Rydberg blockade on an 11-site patch of the square lattice, at detuning Δ = 2

11 atoms sit on a square grid of spacing 1 (dots are empty):
  .  .  1  2
  .  3  4  .
  5  6  7  .
  .  8  9  .
  .  . 10 11
A radius of 1.2 blockades 12 pairs: 1–2, 1–4, 3–4, 3–6, 4–7, 5–6, 6–7, 6–8, 7–9, 8–9, 9–10, 10–11. No such pair may be doubly excited. In units of half the Rabi frequency, H = −Σ σˣᵢ − Δk on the allowed configurations, where k counts excited atoms and Δ = 2. Bound the lowest energy E₀.

Bounds, including those on Hψ/ψ, ⟨k⟩ and the cliques' levels, are rounded outwards (lower ones down, upper ones up). Widths come from the printed bounds.

Keeping the blockade only inside the cliques {1,2}, {3,4}, {5,6}, {7}, {8,9}, {10,11} enlarges the space, which can only lower the energy. Each clique is then a superatom whose drive grows as √size, with lowest level −(2 + √(4 + 4×2))/2 > −2.733 and −(2 + √(4 + 4×1))/2 > −2.415, so E₀ ≥ −5×2.733 − 2.415 = −16.08.

Off-diagonal elements are ≤ 0, so E₀ ≥ min Hψ/ψ for any ψ > 0 (Barta). The N(k) configurations with k excitations leave at most F(k) atoms free to be excited. Take ψ = 1.37ᵏ. Then Hψ/ψ (last column) is lowest for an excited set that leaves the most free:
k | N | such a set | its free atoms | F | −k/1.37 − 2k − 1.37F ≥
0 | 1 | {} | {1…11} | 11 | −15.07
1 | 11 | {2} | {3…11} | 9 | −15.06
2 | 43 | {2,5} | {3,4,7…11} | 7 | −15.05
3 | 76 | {1,3,5} | {7…11} | 5 | −15.04
4 | 64 | {3,5,7,8} | {1,2,10,11} | 4 | −16.4
5 | 26 | {1,3,5,7,8} | {10,11} | 2 | −16.39
6 | 4 | {1,3,5,7,8,10} | {} | 0 | −16.38
So this ψ gives E₀ ≥ −16.40. From above, ψ = 2.3ᵏ weights the rows by N×5.29ᵏ ≈ 1, 58.2, 1203, 11,251, 50,119, 107,709, 87,658. The unrounded weights give ⟨k⟩ ≥ 5.043, so E₀ ≤ −(2 + 2/2.3)⟨k⟩ ≤ −14.47.

Now let ψ be any function of k. Barta gives E₀ ≥ −16.25 if every ratio r(k) = ψ(k+1)/ψ(k) has F(k)r(k) ≤ 16.25 − 2k − k/r(k−1). Rounding each down:
  r(0) = 16.25/11 → 1.477
  r(1) = (16.25 − 2 − 1/1.477)/9 → 1.508
  r(2) = (16.25 − 4 − 2/1.508)/7 → 1.56
  r(3) = (16.25 − 6 − 3/1.56)/5 → 1.665
  r(4) = (16.25 − 8 − 4/1.665)/4 → 1.461
  r(5) = (16.25 − 10 − 5/1.461)/2 → 1.413
and finally 16.25 − 12 − 6/1.413 ≈ 0.0037 ≥ 0. This is a tridiagonal eigenproblem with squared off-diagonals (k+1)F(k) = 11, 18, 21, 20, 20, 12. Rayleigh's upper bound replaces F(k) by its mean (k+1)N(k+1)/N(k), giving 11, 2²×43/11 ≈ 15.6, 3²×76/43 ≈ 15.9, 4²×64/76 ≈ 13.5, 5²×26/64 ≈ 10.2, 6²×4/26 ≈ 5.54.

Or each excited atom brings its own factor:
atoms | neighbours | factor | true occupation ≈
2, 11 | 2: {1} | 1.37 | 0.40
5 | 5: {6} | 1.96 | 0.85
1, 10 | 1: {2,4} | 1.37 | 0.39
3, 8 | 3: {4,6} | 1.96 | 0.85
4, 9 | 4: {1,3,7} | 0.74 | 0.002
7 | 7: {4,6,9} | 1.96 | 0.85
6 | 6: {3,5,7,8} | 0.74 | <0.0001
Of the 225 configurations, none is worse than the first of these three:
  none excited, all free: −4×1.37 − 4×1.96 − 3×0.74 ≥ −15.540
  {2} excited, {3…11} free: −2 − 1/1.37 − 4×1.96 − 3×0.74 − 2×1.37 ≥ −15.530
  {3,5,7,8} excited, {1,2,10,11} free: −8 − 4/1.96 − 4×1.37 ≥ −15.521
So E₀ ≥ −15.540, against −16.40 with one factor.

Barta's and Rayleigh's bounds, each optimized separately, with parameters counted after symmetry and widths relative to the 3.1298 that driving provably gains below −12:
  ψ(k), from the two tridiagonal eigenvalues (6 parameters): [−16.2473, −14.4876], 56%
  a factor per excited atom (7 parameters): [−15.5099, −15.1292], 12%
  × a function of k (12 parameters): [−15.3588, −15.1292], 7.3%
  × a factor per free atom (17 parameters, 0.2 s): [−15.1429, −15.1298], 0.42%
  × pair factors at distance 2 in the blockade graph (24 parameters, 0.1 s): [−15.1356, −15.1298], 0.19%
  eigenvector (all 225 configurations): [−15.1299, −15.1298]

Eigenvectors also give E₀ ≥ −13.9045 at Δ = 1.75 and −16.3911 at 2.25. By concavity in Δ, the ground state's ⟨k⟩ lies between 4(15.1298 − 13.9045) = 4.9012 and 4(16.3911 − 15.1298) = 5.0452.